Building Bazley's bound for ¹Σ⁺, ³Σ⁺ and ³Π in CH₂⁶⁺ (line with spacings R and 2R, R = 1 bohr)

Two electrons move in the continuum around fixed nuclei: C, H(1) and H(2) lie on a line in that order, with spacings R and 2R, where R = 1. In atomic units Ĥ = h₁ + h₂ + 1/r₁₂, with h = −∇²/2 − 6/r_C − 1/r_H(1) − 1/r_H(2). Energies omit the nuclear repulsion, 6/1 + 1/2 + 6/3 = 8.5. The point group is C∞v, of whose rotations about the z axis only multiples of 45° are used to sort the states. In each of the sectors ¹Σ⁺ (totally symmetric), ³Σ⁺ and ³Π (transforming like x), the levels are E₀ ≤ E₁ ≤ …, with each multiplet counted once. Which configurations carry the lower bound on E₀?

Bounds are rounded outwards (lower ones down, upper ones up). Gaps and percentages come from the printed numbers.

The states of h below −1.53 are counted by the eigenvalues above 1 of its Birman–Schwinger kernel. Expanding that in 1950 Sturmians, with a bound on the rest, shows that eigenvalue number 31 is at most 0.988, so there are only 30: 10×σ + 6×π + 3×δ + φ. Gaussian orbitals |i⟩ approximate those, and 6×σ + 3×π + δ more, marked °, allow for correlation. Bounds on their residuals prove h ≥ Σ eᵢ|i⟩⟨i| − 1.53(1 − P), where P projects on all 44. These are the main ones used below, with their radius about the centre of charge, their mean inverse distance from each kind of centre (which shows where they sit) and their e:

orbital | √⟨r²⟩ | ⟨1/r_C⟩ | ⟨1/r_H(1)⟩ | ⟨1/r_H(2)⟩ | e
1σ | 0.574 | 6.00 | 1.00 | 0.33 | −19.342
2σ | 0.754 | 1.49 | 1.74 | 0.42 | −6.464
1π | 0.983 | 1.54 | 0.89 | 0.34 | −5.701
3σ | 1.29 | 1.54 | 0.66 | 0.29 | −5.438
4σ | 1.6 | 0.81 | 1.05 | 0.68 | −3.583
2π | 1.6 | 0.76 | 0.81 | 0.42 | −3.141
5σ | 1.9 | 0.70 | 0.83 | 0.41 | −3.070
3π | 2.1 | 0.72 | 0.52 | 0.27 | −2.764
6σ | 2.5 | 0.71 | 0.42 | 0.23 | −2.632
7σ | 2.5 | 0.55 | 0.62 | 1.11 | −2.525
5π | 3.0 | 0.44 | 0.46 | 0.30 | −1.825
6π | 3.7 | 0.42 | 0.34 | 0.21 | −1.644
11σ° | 1.7 | 1.27 | 0.99 | 0.48 | −1.349
7π° | 2.0 | 1.26 | 0.65 | 0.32 | −0.645
12σ° | 1.9 | 1.40 | 1.18 | 0.34 | −0.449
13σ° | 1.9 | 1.24 | 1.42 | 0.33 | −0.106
15σ° | 0.67 | 4.69 | 1.15 | 0.35 | 9.021
9π° | 0.72 | 4.33 | 0.98 | 0.33 | 9.365
16σ° | 0.71 | 9.85 | 0.97 | 0.33 | 14.991

Without repulsion a configuration has its bare energy, the sum of its e. A state with an electron outside P is only known to lie above −19.342 − 1.53 = −20.872, a ceiling on every bound from these orbitals. Bazley's projection restores part of the repulsion: by Cauchy–Schwarz, 1/r₁₂ is at least the operator that is (Q r₁₂ Q)⁻¹ on a set Q of configurations and 0 elsewhere, so that replacement lowers every level. A bound is set either by an eigenvalue of the matrix inside Q or by something left outside. Q starts from the lowest configuration. Each later step adds the lowest one outside if that holds the bound down, and otherwise the one that gains most at that step. The first few give a certificate: with their bare energies D on a diagonal and a rounded matrix M ≥ Q r₁₂ Q, completing squares in D + M⁻¹ − x leaves as many negative ones as there are eigenvalues below x. That is done with the exact M⁻¹ and shown rounded, without terms under 0.0005, and rounding M and x can leave it a little below the table's row for the same configurations. The conclusions use each table's last row, and not these short certificates.

¹Σ⁺ has 16·17/2 (σ⊗σ) + 9·10/2 (π⊗π) + 4·5/2 (δ⊗δ) + 1·2/2 (φ⊗φ) = 192 configurations. From above, 128 correlated Gaussians give −35.0791, which leaves 3.6049 to recover from bare (1σ)².

added to Q | its bare energy | bound set by | E₀ ≥ | recovered
(1σ)² | −19.342 − 19.342 = −38.684 | Q's matrix | −35.942 | 76.1%
1σ 16σ° | −19.342 + 14.991 = −4.351 | Q's matrix | −35.876 | 77.9%
1σ 3σ | −19.342 − 5.438 = −24.780 | Q's matrix | −35.804 | 79.9%
1σ 2σ | −19.342 − 6.464 = −25.806 | Q's matrix | −35.771 | 80.8%
1σ 12σ° | −19.342 − 0.449 = −19.791 | Q's matrix | −35.744 | 81.6%
1σ 6σ | −19.342 − 2.632 = −21.974 | Q's matrix | −35.720 | 82.2%
1σ 13σ° | −19.342 − 0.106 = −19.448 | Q's matrix | −35.699 | 82.8%
all 192 |  | Q's matrix | −35.325 | 93.2%

For the first three, with x = −35.816:

rows of M | rows of M⁻¹, to four decimals | diagonal of D + M⁻¹ − x
0.366  −0.061  −0.086 | 2.8826  0.4827  0.2976 | 0.0146
−0.061  0.405  −0.066 | 0.4827  2.5785  0.2252 | 34.0435
−0.086  −0.066  0.940 | 0.2976  0.2252  1.1069 | 12.1429

The quadratic form is about 34.044(v₂ + 0.014v₁ + 0.007v₃)² + 12.141(v₃ + 0.024v₁)² + 0.0006v₁². Outside Q nothing is below 1σ 2σ at −25.806, so E₀ ≥ −35.816, against the table's −35.804.

³Σ⁺ has 16·15/2 (σ⊗σ) + 9·8/2 (π⊗π) + 4·3/2 (δ⊗δ) = 162 configurations. From above, 256 correlated Gaussians give −24.5968, which leaves 1.2092 to recover from bare 1σ 2σ.

added to Q | its bare energy | bound set by | E₀ ≥ | recovered
1σ 2σ | −19.342 − 6.464 = −25.806 | 1σ 3σ | −24.780 | 84.8%
1σ 3σ | −19.342 − 5.438 = −24.780 | Q's matrix | −24.746 | 87.7%
1σ 4σ | −19.342 − 3.583 = −22.925 | Q's matrix | −24.721 | 89.7%
1σ 7σ | −19.342 − 2.525 = −21.867 | Q's matrix | −24.709 | 90.7%
1σ 11σ° | −19.342 − 1.349 = −20.691 | Q's matrix | −24.687 | 92.5%
1σ 15σ° | −19.342 + 9.021 = −10.321 | Q's matrix | −24.680 | 93.1%
1σ 5σ | −19.342 − 3.070 = −22.412 | Q's matrix | −24.673 | 93.7%
all 162 |  | Q's matrix | −24.612 | 98.7%

For the first three, with x = −24.722:

rows of M | rows of M⁻¹, to four decimals | diagonal of D + M⁻¹ − x
0.943  −0.062  −0.223 | 1.0984  0.0727  0.1401 | 0.0144
−0.062  0.967  −0.016 | 0.0727  1.0391  0.0187 | 0.9811
−0.223  −0.016  1.756 | 0.1401  0.0187  0.5874 | 2.3844

The quadratic form is about 2.384(v₃ + 0.059v₁ + 0.008v₂)² + 0.981(v₂ + 0.073v₁)² + 0.0009v₁². Outside Q nothing is below 1σ 5σ at −22.412, so E₀ ≥ −24.722, against the table's −24.721.

³Π has 16·9 (σ⊗π) + 9·4 (π⊗δ) + 4·1 (δ⊗φ) = 184 configurations. From above, 128 correlated Gaussians give −23.7234, which leaves 1.3196 to recover from bare 1σ 1π.

added to Q | its bare energy | bound set by | E₀ ≥ | recovered
1σ 1π | −19.342 − 5.701 = −25.043 | Q's matrix | −23.900 | 86.6%
1σ 3π | −19.342 − 2.764 = −22.106 | Q's matrix | −23.872 | 88.7%
1σ 7π° | −19.342 − 0.645 = −19.987 | Q's matrix | −23.857 | 89.9%
1σ 6π | −19.342 − 1.644 = −20.986 | Q's matrix | −23.844 | 90.9%
1σ 2π | −19.342 − 3.141 = −22.483 | Q's matrix | −23.831 | 91.8%
1σ 9π° | −19.342 + 9.365 = −9.977 | Q's matrix | −23.821 | 92.6%
1σ 5π | −19.342 − 1.825 = −21.167 | Q's matrix | −23.813 | 93.2%
all 184 |  | Q's matrix | −23.742 | 98.6%

For the first three, with x = −23.858:

rows of M | rows of M⁻¹, to four decimals | diagonal of D + M⁻¹ − x
0.875  −0.225  −0.118 | 1.1994  0.1587  0.1167 | 0.0144
−0.225  1.870  −0.231 | 0.1587  0.5659  0.0979 | 2.3179
−0.118  −0.231  1.527 | 0.1167  0.0979  0.6787 | 4.5497

The quadratic form is about 4.550(v₃ + 0.026v₁ + 0.022v₂)² + 2.316(v₂ + 0.067v₁)² + 0.0009v₁². Outside Q nothing is below 1σ 2π at −22.483, so E₀ ≥ −23.858, against the table's −23.857.

Taking out of the full Q every configuration with an orbital of one symmetry lowers the bounds by:

orbitals | ¹Σ⁺ | ³Σ⁺ | ³Π
σ | 3.359 (to bare (1σ)²) | 1.194 (to bare 1σ 2σ) | 1.301 (to bare 1σ 1π)
π | 0.114 | 0.013 | 1.301 (to bare 1σ 1π)
δ | 0.001 | under 0.001 | 0.014
φ | under 0.001 | unused | under 0.001

The full bounds took 34 s. In the vector that attains each (uncertified), the slack comes from the projected repulsion and from replacing h by e. Those two parts reach from the unrounded bound up to that vector's own true energy, and so need not add up to the gap to the Gaussians' upper bound. That gap is also given relative to the ionization energy (the ion's ground energy, from a separate trial function, less this level's upper bound: −19.336 + 35.079 = 15.743 for ¹Σ⁺, −19.336 + 24.596 = 5.260 for ³Σ⁺, −19.336 + 23.723 = 4.387 for ³Π).

sector | leading weights | true − projected repulsion | ⟨h₁ + h₂⟩ − bare | gap
¹Σ⁺ | (1σ)² 0.994, 1σ 3σ 0.0017, 1σ 2σ 0.0011 | 3.5026 − 3.2607 = 0.2419 | 0.0178 | 0.2459 (1.6%)
³Σ⁺ | 1σ 2σ 0.979, 1σ 4σ 0.0078, 1σ 3σ 0.0074 | 1.1444 − 1.1379 = 0.0065 | 0.0117 | 0.0152 (0.29%)
³Π | 1σ 1π 0.980, 1σ 3π 0.0096, 1σ 2π 0.0058 | 1.2432 − 1.2335 = 0.0097 | 0.0113 | 0.0186 (0.42%)